The transverse-field Ising model on a polyhedron of 10 triangles and 4 quadrilaterals, at Γ = 2

With Pauli matrices on 11 sites, H = C − Γ Σ Xᵢ and C = Σ J ZᵢZⱼ over 23 bonds:
J = 1 on the path 1–2–…–11, 1–6, 1–10, 2–9, 3–6, 3–8, 3–9, 4–8, 5–7, 6–10, 7–10, 7–11, 8–11, 9–11
Bound the lowest energy E₀.

Bounds are rounded outwards (lower ones down, upper ones up), and the values g(b) are rounded down before they are summed. Errors come from the printed bounds.

C is least, −11, in 16 configurations, such as {1,3,4,7,9} down, which frustrates 3–4, 3–9, 5–6, 6–10, 8–11, 10–11. So −11 − 11×2 = −33 ≤ E₀ ≤ −22, the energy with every X = 1. Give each site half of its bonds' energy, of size at most ½Σ|J|. Xᵢ anticommutes with that, so E₀ ≥ −4×√(2² + 1.5²) − √(2² + 2²) − 6×√(2² + 2.5²) ≥ −32.038. That ignores frustration. Sharing out only 0.5C, and bounding the rest by C's minimum, E₀ ≥ −0.5×11 − 4×√(2² + 0.75²) − √(2² + 1²) − 6×√(2² + 1.25²) ≥ −30.432.

No off-diagonal element is positive, so E₀ ≥ min Hψ/ψ over configurations, for any ψ > 0 (Barta). Take ψ = r^(C/2) with r = 0.827. If flipping site i raises C by 2bᵢ, then Hψ/ψ = Σ g(bᵢ) with g(b) = −b/2 − 2×0.827ᵇ, which is at least −3.274 at b = 5, −2.936 at 4, −2.632 at 3, −2.368 at 2, −2.154 at 1, −2 at 0, −1.919 at −1, −1.925 at −2, −2.037 at −3, −2.276 at −4, −2.671 at −5. The worst configuration at each value of C:
C | configurations | down spins of the worst | Hψ/ψ
−11 | 16 | {1,3,4,7,9} | g(5) + 4g(3) + 5g(1) + g(0) ≥ −26.572
−9 | 48 | {1,4,7,9} | 2g(5) + 2g(3) + 4g(1) + g(0) + 2g(−1) ≥ −26.266
−7 | 104 | {1,3,5,7,8,9,10} | g(5) + g(4) + 2g(3) + 3g(1) + 4g(−1) ≥ −25.612
−5 | 232 | {1,3,5,7} | g(5) + 3g(3) + 3g(1) + 2g(−1) + g(−2) + g(−3) ≥ −25.432
−3 | 348 | {1,7,9} | 2g(5) + g(3) + 2g(1) + g(0) + 3g(−1) + 2g(−3) ≥ −25.319
−1 | 362 | {1,4,6,7} | 3g(3) + 3g(1) + 3g(−1) + g(−2) + g(−5) ≥ −24.711
1 | 312 | {1,3,5} | g(5) + 2g(3) + 3g(1) + 4g(−3) + g(−4) ≥ −25.424
3 | 224 | {2,3,4,6…10} | g(4) + 2g(3) + 5g(−1) + 2g(−3) + g(−5) ≥ −24.54
5 | 168 | {1,5,7} | 2g(3) + 2g(1) + 3g(−1) + g(−2) + g(−3) + 2g(−5) ≥ −24.633
7 | 126 | {1,3} | g(5) + g(3) + g(1) + 2g(−1) + 4g(−3) + g(−4) + g(−5) ≥ −24.993
9 | 56 | {1,2,3,4,6…10} | g(4) + g(3) + 2g(−1) + 6g(−3) + g(−5) ≥ −24.299
11 | 24 | {2,4} | 2g(3) + 3g(−1) + 2g(−3) + g(−4) + 3g(−5) ≥ −25.384
13 | 12 | {3} | g(5) + 2g(−1) + 5g(−3) + g(−4) + 2g(−5) ≥ −24.915
15 | 6 | {1…10} | g(4) + 8g(−3) + 2g(−5) ≥ −24.574
17 | 8 | {1} | g(3) + g(−1) + 4g(−3) + g(−4) + 4g(−5) ≥ −25.659
23 | 2 | {} | 4g(−3) + g(−4) + 6g(−5) ≥ −26.45
So Barta's bound is E₀ ≥ −26.572.

The eigenvector certifies −24.43478 ≤ E₀ ≤ −24.43477. It has mean X ≈ 0.90, and weight ≈ 0.091 on the 16 minima of C. Optimized Barta and Rayleigh bounds, with sizes counted after symmetry, and errors from that upper end relative to the 2.43477 that it gains below −22:
  log ψ ∝ C (1 parameter): −26.555 (87%) and −24.339 (3.9%)
  a weight per bond (8 parameters): −25.818 (57%) and −24.362 (3.0%)
  + ZᵢZⱼ at distance 2 (16 parameters): −24.869 (18%) and −24.4288 (0.25%)
  + all ZᵢZⱼ (18 parameters): −24.681 (10%) and −24.4330 (0.073%)
  + any function of each bᵢ (27 parameters): −24.546 (4.6%) and −24.43420 (0.023%)
Minimizing ⟨H⟩ subject only to ⟨O†O⟩ ≥ 0 needs no enumeration. It gives −24.659 (9.2%; 58 moments) with O spanned by 1 and single Paulis, −24.659 (9.2%; 159 moments) with bond ZZ too and −24.447 (0.50%; 1203 moments, 1 s) with all bond strings.

The two simple lower bounds at other fields, each retuned, with wC shared out among the sites and the rest bounded by C's minimum:
Γ | w | anticommutation ≥ | r | Barta ≥ | E₀ ≤
0.25 | 0.05 | −13.45 | 0.562 | −12.15 | −11.53
1 | 0.25 | −20.72 | 0.739 | −17.53 | −15.57
3 | 0.75 | −40.15 | 0.8704 | −36.47 | −34.67
10 | 1 | −112.50 | 0.9537 | −111.28 | −110.54